The minimal polynomial of the XYZ model on an open chain of three sites

Each site has a spin ½ with Pauli matrices X, Y, Z, and a string is a product of these. Without writing a matrix, find the lowest eigenvalue E₀ of
  (a) H = −X₁X₂ − X₂X₃ + Y₁Y₂ + Y₂Y₃ + 3Z₁Z₂ + 3Z₂Z₃
  (b) H = −X₁X₂ − X₂X₃ − Y₁Y₂ − Y₂Y₃ + Z₁Z₂ + Z₂Z₃

(a) In H², only commuting pairs leave cross terms:
  2(−X₁X₂)(−X₂X₃) = 2X₁X₃
  2(−X₁X₂)(Y₁Y₂) = 2Z₁Z₂
  2(−X₁X₂)(3Z₁Z₂) = 6Y₁Y₂
  2(−X₂X₃)(Y₂Y₃) = 2Z₂Z₃
  2(−X₂X₃)(3Z₂Z₃) = 6Y₂Y₃
  2(Y₁Y₂)(Y₂Y₃) = 2Y₁Y₃
  2(Y₁Y₂)(3Z₁Z₂) = −6X₁X₂
  2(Y₂Y₃)(3Z₂Z₃) = −6X₂X₃
  2(3Z₁Z₂)(3Z₂Z₃) = 18Z₁Z₃
Multiplying on,
  H² = 22 + 2X₁X₃ + 2Z₁Z₂ + 6Y₁Y₂ + 2Z₂Z₃ + 6Y₂Y₃ + 2Y₁Y₃ − 6X₁X₂ − 6X₂X₃ + 18Z₁Z₃
  H³ = 36 − 44X₁X₂ − 44X₂X₃ + 44Y₁Y₂ + 44Y₂Y₃ + 132Z₁Z₂ + 132Z₂Z₃ + 12Z₁Z₃ + 12Y₁Y₃ + 12X₁X₃
  H⁴ = 968 + 88X₁X₃ + 232Z₁Z₂ + 312Y₁Y₂ + 232Z₂Z₃ + 312Y₂Y₃ + 88Y₁Y₃ − 312X₁X₂ − 312X₂X₃ + 792Z₁Z₃

Try H⁴ = a + bH + cH² + dH³. Four of the coefficients require
  X₁X₃: 2c + 12d = 88
  Z₁Z₃: 18c + 12d = 792
  constant: a + 22c + 36d = 968
  X₁X₂: −b − 6c − 44d = −312
The only solution is a = 0, b = 48, c = 44, d = 0, and it fits every string. No lower degree works, so the eigenvalues are exactly the roots of x⁴ − 44x² − 48x = x(x + 6)(x² − 6x − 8). The factor x² − 6x − 8 first vanishes at 3 − √17 ≈ −1.12. The lowest root is −6.

Dividing out that root leaves q(x) = x³ − 6x² − 8x, with q(E₀) = −384, and the projector on the lowest level is
  q(H)/q(E₀) = (1/4)[1 − Z₁Z₂ − Z₂Z₃ + Z₁Z₃].
Its trace is 8·(1/4) = 2, the number of ground states, and each coefficient in the bracket is that string's mean over them. As a check, ⟨H⟩ = 3·(−1) + 3·(−1) = −6.

(b) The cross terms are
  2(−X₁X₂)(−X₂X₃) = 2X₁X₃
  2(−X₁X₂)(−Y₁Y₂) = −2Z₁Z₂
  2(−X₁X₂)(Z₁Z₂) = 2Y₁Y₂
  2(−X₂X₃)(−Y₂Y₃) = −2Z₂Z₃
  2(−X₂X₃)(Z₂Z₃) = 2Y₂Y₃
  2(−Y₁Y₂)(−Y₂Y₃) = 2Y₁Y₃
  2(−Y₁Y₂)(Z₁Z₂) = 2X₁X₂
  2(−Y₂Y₃)(Z₂Z₃) = 2X₂X₃
  2(Z₁Z₂)(Z₂Z₃) = 2Z₁Z₃
Multiplying on,
  H² = 6 + 2X₁X₃ − 2Z₁Z₂ + 2Y₁Y₂ − 2Z₂Z₃ + 2Y₂Y₃ + 2Y₁Y₃ + 2X₁X₂ + 2X₂X₃ + 2Z₁Z₃
  H³ = −12 − 12X₁X₂ − 12X₂X₃ − 12Y₁Y₂ − 12Y₂Y₃ + 12Z₁Z₂ + 12Z₂Z₃ − 4Z₁Z₃ − 4Y₁Y₃ − 4X₁X₃

Try H³ = a + bH + cH². Three of the coefficients require
  X₁X₃: 2c = −4
  constant: a + 6c = −12
  X₁X₂: −b + 2c = −12
The only solution is a = 0, b = 8, c = −2, which fits every string and gives x³ + 2x² − 8x = x(x − 2)(x + 4). The lowest root is −4.

Now q(x) = x² − 2x, with q(E₀) = 24, and
  q(H)/q(E₀) = (1/4)[1 + (2/3)X₁X₂ + (2/3)X₂X₃ + (2/3)Y₁Y₂ + (2/3)Y₂Y₃ − (2/3)Z₁Z₂ − (2/3)Z₂Z₃ + (1/3)X₁X₃ + (1/3)Y₁Y₃ + (1/3)Z₁Z₃].
Its trace is 8·(1/4) = 2. As a check, ⟨H⟩ = −2/3 − 2/3 − 2/3 − 2/3 − 2/3 − 2/3 = −4.